BH₃⁷⁺ as a regular tetrahedron: a lower bound from the local energy of a combination of Slater functions

An electron moves around these fixed nuclei, with positions (x, y, z) in bohr:
  1: charge 5 at (0.009, 0, 0.007)
  2: charge 1 at (−0.291, 0.3, −0.417)
  3: charge 1 at (−0.291, −0.3, −0.417)
  4: charge 1 at (−0.591, 0, 0.007)
E is the ground-state energy. In atomic units, without the constant repulsion between the nuclei, H = −∇²/2 + V, where V is the sum over the nuclei of −(charge)/(distance from the nucleus). Write Δ for ∇².
A variational calculation with many Gaussians gives E ≈ −17.596 (computed). The task is to prove a lower bound without a basis set.

Terms that are alike share a coefficient, and are written as sums:
  Σ is over all the nuclei
  Σ_A is over nucleus 1
  Σ_B is over nuclei 2, 3 and 4
  Σ_K is over the pairs (1, 2), (1, 3) and (1, 4), 0.60 apart
  Σ_L is over the pairs (2, 3), (2, 4) and (3, 4), 0.60 apart
  Σ_U is over the triple (2, 3, 4)
Inside a sum, a, b and d are the electron's distances from the first, second and third nucleus. So |∇a| = 1 and Δa = 2/a, and c = ∇a·∇b is the cosine of the angle between the directions to the two nuclei. Also r² = x² + y² + z².

For a positive function P, which may have cusps but no kink across a surface, the local energy of φ = P is
  W = Hφ/φ = V − ΔP/(2P).
For any state ψ, integration by parts gives ⟨ψ|H − W|ψ⟩ = ∫|∇ψ − ψ∇φ/φ|²/2 ≥ 0, so E ≥ inf W (Barta's inequality). If P is a linear combination of fixed functions, W ≥ a given bound is one linear constraint on the coefficients for each point, so the best bound comes from linear programs, and needs no integrals. Only a few constraints are active. Adding a multiple of f to P changes W at the rate ((V − W)f − Δf/2)/P. The sum of these rates, weighted by the active constraints' Lagrange multipliers, is the rate at which the best bound starts to change, so it gives the coefficient's sign. The exception is an f that outgrows P far away, as a negative coefficient would then make P negative. Limits are for ε → 0⁺. Where W diverges, the constraint is that its leading coefficient is not negative, and the rates are those of that coefficient. The rates use the printed coefficients. Multipliers and optimized values are only computed. The multipliers add up to 1, apart from those where W diverges, and negligible ones are left out. “Proved” means that P > 0 and W ≥ the bound were verified for all configurations by interval arithmetic on boxes, with 1/r as a coordinate far away, and with each pole bounded through its coefficient. Proved bounds are rounded down, and the gaps and their percentages come from the bounds and E as printed.

Far away, W tends to −k²/2 if P falls off as exp(−kr), so the bound can only approach E if k ≤ √(−2E) ≈ 5.93. Start with equal orbitals on all the nuclei, P = Σ(exp(−5.1a)). At a nucleus, W has a pole with coefficient 5.1/P minus the charge. For one nucleus of each kind:
  nucleus 1: P ≈ 1.141, coefficient −0.530
  nucleus 2: P ≈ 1.141, coefficient 3.470
A negative pole leaves W unbounded below, so this gives no bound.

Each new term comes from a scan of simple ones, with exponents and constants sized from the variational calculation. Every candidate in turn is added, with all the coefficients roughly optimized, and is set aside if that fails or makes them very large. One of the rest is picked by how close its bound comes to the computed E, with a penalty for a long formula. The other candidates shown are sampled afterwards, favouring those that gain, but leaving out any that beat it or nearly tie. Pairs of the candidates shown are tried too, though some may be skipped. A pair is kept only if it looks clearly better than those tried that include the term picked and have no tiny coefficient. The search also tries dropping a term that it added earlier. These tries are reported only when they are adopted.

Round 1. About 70 candidates are tried for a term βf, including these:
  f = Σ_K(exp(−1.02a − 4.08b)), Δf = Σ_K((−2.04/a − 8.16/b + 1.0404(17 + 8c)) exp(−1.02a − 4.08b)).
  f = Σ_K((a + b) exp(−2.55a − 2.55b)), Δf = Σ_K((2/a − 5.1(a + b)/a + 2/b − 5.1(a + b)/b − 10.2(1 + c) + 13.005(1 + c)(a + b)) exp(−2.55a − 2.55b)). It outgrows P far away, so β ≥ 0.
  f = Σ_K(ab exp(−2.55a − 2.55b)), Δf = Σ_K((2a/b + 2b/a − 5.1a(2 + c) − 5.1b(2 + c) + 2c + 13.005ab(1 + c)) exp(−2.55a − 2.55b)). It outgrows P far away, so β ≥ 0.
  f = Σ_B(a exp(−5.1a)), Δf = Σ_B((2/a − 20.4 + 26.01a) exp(−5.1a)). It outgrows P far away, so β ≥ 0.
  f = Σ_K(exp(−5.1a)/(1 + b)), Δf = Σ_K((−10.2/(a(1 + b)) + 26.01/(1 + b) − 2/(b(1 + b)²) + 10.2c/(1 + b)² + 2/(1 + b)³) exp(−5.1a)).
  f = Σ_B(a² exp(−10a)), Δf = Σ_B((6 − 60a + 100a²) exp(−10a)).
With all the coefficients optimized again:
  f | best β | bound
  Σ_K(exp(−1.02a − 4.08b)) | −0.58 | −27.2
  Σ_K((a + b) exp(−2.55a − 2.55b)) | no bound
  Σ_K(ab exp(−2.55a − 2.55b)) | no bound
  Σ_B(a exp(−5.1a)) | no bound
  Σ_K(exp(−5.1a)/(1 + b)) | 4.7 | −19.1
  Σ_B(a² exp(−10a)) | −45 | −131.9
Keep Σ_K(exp(−5.1a)/(1 + b)), so that P = Σ(exp(−5.1a)) + β Σ_K(exp(−5.1a)/(1 + b)).
With β = 5, E ≥ −19.13 is proved, which leaves a gap of 1.5 to the computed E.
At the optimum, the active constraint is:
  (1) (−0.34, 0, −0.24), 0.35 from nuclei 2, 3 and 4: multiplier 1

Round 2. About 70 candidates are tried for a term γf, including these:
  f = Σ_K(b² exp(−5.1a)), Δf = Σ_K((6 − 10.2b²/a + 26.01b² − 20.4bc) exp(−5.1a)). It outgrows P far away, so γ ≥ 0.
  f = Σ_A(exp(−10a)), Δf = Σ_A((100 − 20/a) exp(−10a)).
  f = Σ_L((a − b)² exp(−2.55a − 2.55b)), Δf = Σ_L((4(a − b)/a − 5.1(a − b)²/a − 4(a − b)/b − 5.1(a − b)²/b + 4(1 − c) + 13.005(1 + c)(a − b)²) exp(−2.55a − 2.55b)).
  f = Σ_L((a² − b²) exp(−10a) + (b² − a²) exp(−10b)), Δf = Σ_L((−60a + 20b²/a + 100a² − 100b² + 40bc) exp(−10a) + (20a²/b − 60b − 100a² + 40ac + 100b²) exp(−10b)).
  f = Σ_B(a² exp(−10a)).
With all the coefficients optimized again:
  f | rate at (1) | best γ | bound
  Σ_K(b² exp(−5.1a)) | −0.71 | no gain (meaning under about 1% of what is left to gain)
  Σ_A(exp(−10a)) | −0.21 | no gain
  Σ_L((a − b)² exp(−2.55a − 2.55b)) | −0.78 | −2.3 | −18.66
  Σ_L((a² − b²) exp(−10a) + (b² − a²) exp(−10b)) | 0.97 | 0.54 | −18.77
  Σ_B(a² exp(−10a)) | 0.059 | 29 | −18.72
Keep Σ_L((a − b)² exp(−2.55a − 2.55b)), so that P = Σ(exp(−5.1a)) + β Σ_K(exp(−5.1a)/(1 + b)) + γ Σ_L((a − b)² exp(−2.55a − 2.55b)).
With γ = −2 and β = 16, E ≥ −18.67 is proved, which leaves a gap of 1.1.
At the optimum, the active constraints are:
  (1) (0.12, 0, 0.08), 0.13 from nucleus 1: multiplier 0.92
  (2) (−0.1, 0.15, −0.51), 0.26 from nucleus 2: multiplier 0.08

Round 3. About 70 candidates are tried for a term δf, including these:
  f = Σ_K(exp(−5.1b)/(0.3 + a)), Δf = Σ_K((−10.2/(b(0.3 + a)) + 26.01/(0.3 + a) − 2/(a(0.3 + a)²) + 10.2c/(0.3 + a)² + 2/(0.3 + a)³) exp(−5.1b)).
  f = Σ_K((a + b) exp(−2.55a − 2.55b)). It outgrows P far away, so δ ≥ 0.
  f = Σ_K(b exp(−5.1a)), Δf = Σ_K((2/b − 10.2b/a + 26.01b − 10.2c) exp(−5.1a)). It outgrows P far away, so δ ≥ 0.
  f = Σ_K(exp(−2.55a − 5.1b)), Δf = Σ_K((−5.1/a − 10.2/b + 6.5025(5 + 4c)) exp(−2.55a − 5.1b)).
With all the coefficients optimized again:
  f | rates at (1), (2) | weighted sum | best δ | bound
  Σ_K(exp(−5.1b)/(0.3 + a)) | −0.34, 1.1 | −0.22 | −0.28 | −18.55
  Σ_K((a + b) exp(−2.55a − 2.55b)) | −0.23, 0.69 | −0.16 | no gain
  Σ_K(b exp(−5.1a)) | 0.47, −0.11 | 0.42 | 0.47 | −18.31
  Σ_K(exp(−2.55a − 5.1b)) | −0.093, 0.22 | −0.068 | −0.79 | −18.60
Keep Σ_K(b exp(−5.1a)), so that P = Σ(exp(−5.1a)) + β Σ_K(exp(−5.1a)/(1 + b)) + γ Σ_L((a − b)² exp(−2.55a − 2.55b)) + δ Σ_K(b exp(−5.1a)).
With δ = 0.47, γ = −2.7 and β = 6, E ≥ −18.32 is proved, which leaves a gap of 0.72.
At the optimum, the active constraints are:
  (1) (−0.02, 0.2, −0.35), 0.30 from nucleus 2: multiplier 0.73
  (2) (0.08, 0, 0.06), 0.089 from nucleus 1: multiplier 0.27

Round 4. So far k = 5.1. Try other values in P = Σ(exp(−ka)) + β Σ_K(exp(−ka)/(1 + b)) + γ Σ_L((a − b)² exp(−0.5ka − 0.5kb)) + δ Σ_K(b exp(−ka)), optimizing the coefficients for each:
  k = 4.2: no bound
  k = 4.7: no bound
  k = 5.1: −18.31
  k = 5.5: −19.41
  k = 5.9: −20.73
So k stays at 5.1.

Round 5. About 70 candidates are tried for a term ηf, including these:
  f = Σ_U(abd exp(−1.7a − 1.7b − 1.7d)). It outgrows P far away, so η ≥ 0.
  f = Σ_K(exp(−1.02a − 4.08b)).
  f = Σ_L((a + b)² exp(−2.55a − 2.55b)), Δf = Σ_L((4(a + b)/a − 5.1(a + b)²/a + 4(a + b)/b − 5.1(a + b)²/b + 4(1 + c) − 20.4(1 + c)(a + b) + 13.005(1 + c)(a + b)²) exp(−2.55a − 2.55b)). It outgrows P far away, so η ≥ 0.
  f = Σ_L((a − b) exp(−5.1a) + (b − a) exp(−5.1b)), Δf = Σ_L((2/a − 10.2(a − b)/a − 2/b + 10.2(c − 1) + 26.01(a − b)) exp(−5.1a) + (−2/a + 2/b − 10.2(b − a)/b + 10.2(c − 1) + 26.01(b − a)) exp(−5.1b)).
With all the coefficients optimized again:
  f | rates at (1), (2) | weighted sum | best η | bound
  Σ_U(abd exp(−1.7a − 1.7b − 1.7d)) | 0.0055, −0.046 | −0.0084 | no gain
  Σ_K(exp(−1.02a − 4.08b)) | 0.80, −0.80 | 0.37 | 1.6 | −18.12
  Σ_L((a + b)² exp(−2.55a − 2.55b)) | 0.46, −0.85 | 0.11 | no gain
  Σ_L((a − b) exp(−5.1a) + (b − a) exp(−5.1b)) | 0.30, 0.048 | 0.23 | 0.44 | −18.24
Keep Σ_K(exp(−1.02a − 4.08b)), so that P = Σ(exp(−5.1a)) + β Σ_K(exp(−5.1a)/(1 + b)) + γ Σ_L((a − b)² exp(−2.55a − 2.55b)) + δ Σ_K(b exp(−5.1a)) + η Σ_K(exp(−1.02a − 4.08b)).
With η = 2, δ = 2.9, γ = −7 and β = 20, E ≥ −18.14 is proved, which leaves a gap of 0.54.
The search went further, but those steps are left out, as each gained little or was not proved.

In all, P = Σ(exp(−5.1a)) + 20 Σ_K(exp(−5.1a)/(1 + b)) − 7 Σ_L((a − b)² exp(−2.55a − 2.55b)) + 2.9 Σ_K(b exp(−5.1a)) + 2 Σ_K(exp(−1.02a − 4.08b))
gives E ≥ −18.14. The gap is 3.1% of the binding energy, −E.